Certified correlations of a spin-(2, ½, ½) Heisenberg strip with three sites, one hexagon and one octagon per cell

Each cell n ∈ ℤ has spins aₙ, bₙ and cₙ of lengths 2, ½ and ½ (ħ = 1), and

H = Σₙ [aₙ·bₙ + bₙ·aₙ₊₁ + aₙ·cₙ + cₙ·aₙ₊₂].

Bound the mean of O = bₙ·cₙ, averaged over n, in every ground state, and then other correlations.

Bounds, including those on probabilities, are rounded outwards (lower ones down, upper ones up). Widths and probabilities come from the printed bounds.

The spectrum of O runs from −0.75 to 0.25. A matrix-product state of bond dimension χ = 48 has energy at most U = −4.849 per cell. A ground state of H is a trial state for H + tΣₙO, so if that operator's energy is at least L(t), then t⟨O⟩ ≥ L(t) − U.

For t = 2, that operator is the sum of the translates of

K = a₂·b₂ + b₂·a₃ + a₂·c₂ + c₁·a₃ + 2 b₂·c₂.

The lowest sectors of K begin at −4.209 for total spin ½, −4.608 for 3/2 and −5.049 for 5/2. So ⟨O⟩ ≥ (−5.049 + 4.849)/2 ≥ −0.100.

Averaged over translations, any state's density matrix on the consecutive sites a₁, b₁, c₁, a₂, b₂, c₂, a₃, b₃ (written a₁…b₃) has equal marginals on its first and last five spins. Minimizing the energy over all such matrices, at round values of t picked with hindsight from the optimization below, gives:

t | L(t) | ⟨O⟩
−20 | −9.781 | ≤ 0.247
−10 | −7.309 | ≤ 0.246
−5 | −6.090 | ≤ 0.249
1 | −4.710 | ≥ 0.139
2 | −4.525 | ≥ 0.162
5 | −4.898 | ≥ −0.010

With t optimized for each side, and shown rounded, the interval closes as follows. Each row rests on separate certificates, which are not printed. At infinite t, H drops out, which leaves a bound on O alone, such as an end of its spectrum. Widths are fractions of the operator's spectral range.

best cluster tried of each length, by L(0) | L(0) | best t (lower, upper) | ⟨O⟩ | width | time
c₁…a₃ | −5.418 | 3.397, −∞ | −0.011 to 0.25 | 26% | 0.2 s
b₁…a₃ | −5.418 | 3.41, −∞ | −0.003 to 0.25 | 25% | 0.2 s
a₁…a₃ | −4.942 | 2.27, −12 | 0.149 to 0.247 | 9.8% | 0.6 s
a₁…b₃ | −4.922 | 1.996, −10.5 | 0.162 to 0.246 | 8.4% | 2 s

Without any U, a₁…b₃ allows −0.75 to 0.25; with U = −3.99999 (χ = 1), −0.105 to 0.25; with U = −4.4 (χ = 2), 0.005 to 0.25; with U = −4.777 (χ = 4), 0.130 to 0.25.

The same method bounds other means. The last two columns, from the density matrix that gives L(0) and from the trial state, are uncertified.

operator | spectral range | proved on a₁…b₃ | width | at L(0) | trial state
aₙ·bₙ | 2.5 | −1.388 to −0.991 | 16% | −1.224 | −1.214
aₙ·cₙ | 2.5 | −1.409 to −1.011 | 16% | −1.252 | −1.211
bₙ·cₙ | 1 | 0.162 to 0.246 | 8.4% | 0.219 | 0.216
cₙ·aₙ₊₁ | 2.5 | −1.085 to −0.519 | 23% | −0.830 | −0.821
aₙ·aₙ₊₁ | 10 | 3.084 to 3.945 | 8.6% | 3.722 | 3.567
bₙ·bₙ₊₁ | 1 | 0.162 to 0.248 | 8.6% | 0.220 | 0.215
cₙ·cₙ₊₁ | 1 | 0.055 to 0.248 | 19% | 0.188 | 0.181
aₙ·bₙ₊₁ | 2.5 | −1.094 to −0.563 | 21% | −0.850 | −0.811
bₙ·cₙ₊₁ | 1 | 0.118 to 0.25 | 13% | 0.227 | 0.210

These averages over n have consequences. The spins aₙ and bₙ add up to 3/2 with mean probability 79.6 to 95.6%. The spins aₙ and cₙ are entangled for at least some n, as −1.011 < −1, the limit for separable states.